A waveguide of width 3 with four bulges

x | 0 | 1 | 7 | 9 | 13 | 15 | 16 | 18 | 24 | 30
ceiling | 3 | 6 | 3 | 6 | 5 | 6 | 4 | 4 | 6 | 3
floor | 0 | 0 | 0 | 0 | 0 | 0 | 0 | 0 | 0 | 0

Two hard walls run straight between these heights, and level beyond them. Bound the eigenvalues λₙ of −∇² below the continuum.

Bounds are rounded outwards (lower ones down, upper ones up), and all levels with the potential V are rounded down. Gaps and percentages come from the printed numbers.

The continuum's edge is π²/9 = 1.096623. A cross-section of width w costs at least V = π²/w², so the lowest level of −f″ + Vf is a lower bound. Trial states f(x) times the local transverse ground state instead see W = V + (π²(a² + ab + b²)/3 + (a − b)²/4)/w², where a and b are the floor's and ceiling's slopes. So every level of −f″ + Wf is an upper bound (Born–Huang).

x | w | a, b | Ww²
0 to 1 | 3 to 6 | 0, 3 | 4π² + 9/4 = 41.73
1 to 7 | 6 to 3 | 0, −1/2 | 13π²/12 + 1/16 = 10.75
7 to 9 | 3 to 6 | 0, 3/2 | 7π²/4 + 9/16 = 17.83
9 to 13 | 6 to 5 | 0, −1/4 | 49π²/48 + 1/64 = 10.09
13 to 15 | 5 to 6 | 0, 1/2 | 13π²/12 + 1/16 = 10.75
15 to 16 | 6 to 4 | 0, −2 | 7π²/3 + 1 = 24.03
16 to 18 | 4 | 0, 0 | π² = 9.870
18 to 24 | 4 to 6 | 0, 1/3 | 28π²/27 + 1/36 = 10.26
24 to 30 | 6 to 3 | 0, −1/2 | 13π²/12 + 1/16 = 10.75

At the energy edge − κ², the solution that decays on the left starts with f′/f = κ. By Sturm, a level lies lower exactly if f has a node or ends with f′/f < −κ. In unit steps, integrate with each step's least V at κ = 0.86, and with its largest W at κ = 0.79. The integration carries unrounded values.

to x | w there | least V | f′/f | largest W | f′/f
1 | 6 | 0.274 | 0.411 | 4.636 | 2.010
2 | 11/2 | 0.274 | 0.229 | 0.356 | 0.611
3 | 5 | 0.326 | 0.161 | 0.430 | 0.351
4 | 9/2 | 0.395 | 0.171 | 0.531 | 0.304
5 | 4 | 0.487 | 0.254 | 0.672 | 0.382
6 | 7/2 | 0.617 | 0.400 | 0.878 | 0.553
7 | 3 | 0.806 | 0.587 | 1.195 | 0.787
8 | 9/2 | 0.487 | 0.456 | 1.982 | 1.183
9 | 6 | 0.274 | 0.252 | 0.881 | 0.755
10 | 23/4 | 0.274 | 0.133 | 0.305 | 0.321
11 | 11/2 | 0.299 | 0.064 | 0.334 | 0.131
12 | 21/4 | 0.326 | 0.031 | 0.366 | 0.018
13 | 5 | 0.358 | 0.031 | 0.404 | −0.051
14 | 11/2 | 0.326 | 0.0001 | 0.430 | −0.100
15 | 6 | 0.274 | −0.085 | 0.356 | −0.247
16 | 4 | 0.274 | −0.187 | 1.502 | 0.654
17 | 4 | 0.617 | 0.064 | 0.617 | 0.488
18 | 4 | 0.617 | 0.286 | 0.617 | 0.427
19 | 13/3 | 0.526 | 0.351 | 0.641 | 0.418
20 | 14/3 | 0.453 | 0.331 | 0.547 | 0.348
21 | 5 | 0.395 | 0.278 | 0.471 | 0.257
22 | 16/3 | 0.347 | 0.209 | 0.411 | 0.154
23 | 17/3 | 0.307 | 0.131 | 0.361 | 0.032
24 | 6 | 0.274 | 0.040 | 0.320 | −0.125
25 | 11/2 | 0.274 | −0.043 | 0.356 | −0.283
26 | 5 | 0.326 | −0.078 | 0.430 | −0.457
27 | 9/2 | 0.395 | −0.044 | 0.531 | −0.726
28 | 4 | 0.487 | 0.085 | 0.672 | −1.687
29 | 7/2 | 0.617 | 0.301 | 0.878 | node
30 | 3 | 0.806 | 0.548 | 1.195 | –

The first ends above −0.86 with no node, so no level is below 0.3570. The second has a node, so λ₁ ≤ 0.4726. These and finer steps give these levels, where with V only the first is a bound:

step | levels with V | with W
1 | 0.3735, 0.3934, 0.4914, 0.5486, 0.6303, 0.7963, 0.8871, 1.0040 | 0.4680, 0.5129, 0.7060, 0.7820, 0.8719, 0.9775
1/4 | 0.3975, 0.4130, 0.5342, 0.5828, 0.6636, 0.8419, 0.9380, 1.0442 | 0.4432, 0.4782, 0.6703, 0.6990, 0.7963, 0.9297
1/32 | 0.4050, 0.4195, 0.5495, 0.5941, 0.6745, 0.8555, 0.9570, 1.0577 | 0.4366, 0.4692, 0.6594, 0.6794, 0.7773, 0.9174

Cutting off a lead 1.5 widths down with a Robin wall of coefficient κ leaves a tail that costs at least its threshold minus κ². So λₙ is at least the smaller of that and the cut region's n-th level, which finite elements bound by Lehmann–Goerisch. The same functions, with tails that decay at the rate κ, give upper bounds. Binding is the edge minus the upper bound.

n | κ | lower | upper | binding/edge | gap/binding
1 | 0.818 | 0.427304 | 0.427306 | 61.0% | 0.00030%
2 | 0.8076 | 0.444267 | 0.444269 | 59.5% | 0.00031%
3 | 0.6883 | 0.622660 | 0.622676 | 43.2% | 0.0034%
4 | 0.6762 | 0.639208 | 0.639223 | 41.7% | 0.0033%
5 | 0.6123 | 0.721535 | 0.721539 | 34.2% | 0.0011%
6 | 0.4566 | 0.888052 | 0.888057 | 19.0% | 0.0024%
7 | 0.2677 | 1.02484 | 1.02492 | 6.54% | 0.11%
8 | 0.03942 | 1.095029 | 1.095062 | 0.14% | 2.1%

Neumann cuts at x = 0 and 30 leave level 9 at or above 1.244, so exactly eight levels lie below the edge. Of the binding energies of the first seven, in steps of 1/32, V gives 103%, 104%, 115%, 110%, 113%, 116% and 195%, and W gives 99%, 96%, 92%, 91%, 85%, 86% and nothing.